The hyperfine ground state of a colour centre with 9 nuclei

A spin 1, S₁, has H = Σ A S₁·I (model values, MHz) with 1 × ²⁹Si (I = 1/2, A = 12), 3 × ¹³C (I = 1/2, A = 10), 2 × ¹³C (I = 1/2, A = 6) and 3 × ¹³C (I = 1/2, A = 3). Bound the lowest energy E₀.

Bounds are rounded outwards (lower ones down, upper ones up), term by term in the sums for δ. Errors come from the printed bounds.

E₀ is at least the sum of the minima of H's parts, and for spins a ≤ b a dot product lies between −a(b+1) and ab. Nucleus by nucleus, E₀ ≥ −12×(1/2)×(1 + 1) − 3×10×(1/2)×(1 + 1) − 2×6×(1/2)×(1 + 1) − 3×3×(1/2)×(1 + 1) = −63.

Call the groups' total spins S₂ to S₅. A star of bonds has no sign problem, so by Perron–Frobenius the ground state has each at its largest size, K = 1/2 for S₂, 3×1/2 = 3/2 for S₃, 2×1/2 = 1 for S₄ and 3×1/2 = 3/2 for S₅. Lieb–Mattis gives its total spin, S = |1/2 + 3/2 + 1 + 3/2 − 1| = 7/2. The collinear state gives E₀ ≤ −1×(12×1/2 + 10×3/2 + 6×1 + 3×3/2) = −31.5, and group by group E₀ ≥ −12×(1/2)×(1 + 1) − 10×1×(3/2 + 1) − 6×1×(1 + 1) − 3×1×(3/2 + 1) = −56.5.

Slice the couplings into nested layers, each with one coupling to a sum of spins S(…):
  2 S₁·S₂ ≥ −2×(1/2)×(1 + 1) = −2
  4 S₁·S(2,3) ≥ −4×1×(2 + 1) = −12
  3 S₁·S(2,3,4) ≥ −3×1×(3 + 1) = −12
  3 S₁·S(2,3,4,5) ≥ −3×1×(9/2 + 1) = −16.5
So E₀ ≥ −42.5.

Split S₁ into 2 spins 1/2, and minimize each alone. For spin 1/2 and A > 0 the ground state has every group up and the central spin down, mixed with single flip-flops. Its energy is −ΣAK/2 − δ, where the secular equation reads δ = Σ A²K/(2ΣAK + 2δ − A). Here 2ΣAK = 63 and A²K = 12²×1/2 = 72, 10²×3/2 = 150, 6²×1 = 36, 3²×3/2 = 13.5. The right side falls with δ, so upper and lower bounds alternate, starting from half the largest A:
  δ ≤ 6 gives δ ≥ 72/63 + 150/65 + 36/69 + 13.5/72 ≥ 1.142 + 2.307 + 0.521 + 0.187 = 4.157
  δ ≥ 4.157 gives δ ≤ 72/59.314 + 150/61.314 + 36/65.314 + 13.5/68.314 ≤ 1.214 + 2.447 + 0.552 + 0.198 = 4.411
  δ ≤ 4.411 gives δ ≥ 72/59.822 + 150/61.822 + 36/65.822 + 13.5/68.822 ≥ 1.2035 + 2.4263 + 0.5469 + 0.1961 = 4.3728
  δ ≥ 4.3728 gives δ ≤ 72/59.7456 + 150/61.7456 + 36/65.7456 + 13.5/68.7456 ≤ 1.2052 + 2.4294 + 0.5476 + 0.1964 = 4.3786
So E₀ ≥ −2×(63/4 + 4.3786) = −40.2572.

From above, couple spins of sizes a and b to c (a ⊗ b → c), step by step. In a coupled state Sᵢ acts as gᵢS(X) (projection theorem), with g = 1 at first. Joining X to Y adds the energy G times the product S(X)·S(Y), where G = Σ A gᵢgⱼ over the bonds between them:
  Align S(2,3,4) to 3: g = 1/6 for spin 1/2, 1/3 for spin 1 and 1/2 for spin 3/2.
  S₁ with S(2,3,4), 1 ⊗ 3 → 2: product (6 − 2 − 12)/2 = −4, G = 12×(1/6) + 10×(1/2) + 6×(1/3) = 9, energy −36; g scales by (2 − 4)/6 = −1/3 and 4/3.
  S(1,2,3,4) with S₅, 2 ⊗ 3/2 → 7/2: product (15.75 − 6 − 3.75)/2 = 3, G = 3×(−1/3) = −1, energy −3.
So E₀ ≤ −36 − 3 = −39, with S = 7/2.

Diagonalizing 14 states certifies −40.088 ≤ E₀ ≤ −40.087 MHz. Measured from the upper end, and relative to the 8.587 that it gains below the collinear state, the errors are 267% for nuclei, 191% for groups, 28% for layers, 2.0% for δ and 13% for the coupled state. At total Sᶻ = 7/2, ⟨Sᶻ⟩ ≈ −0.727 for S₁, 0.430 for S₂, 1.348 for S₃, 0.962 for S₄ and 1.486 for S₅, which add up to it apart from rounding.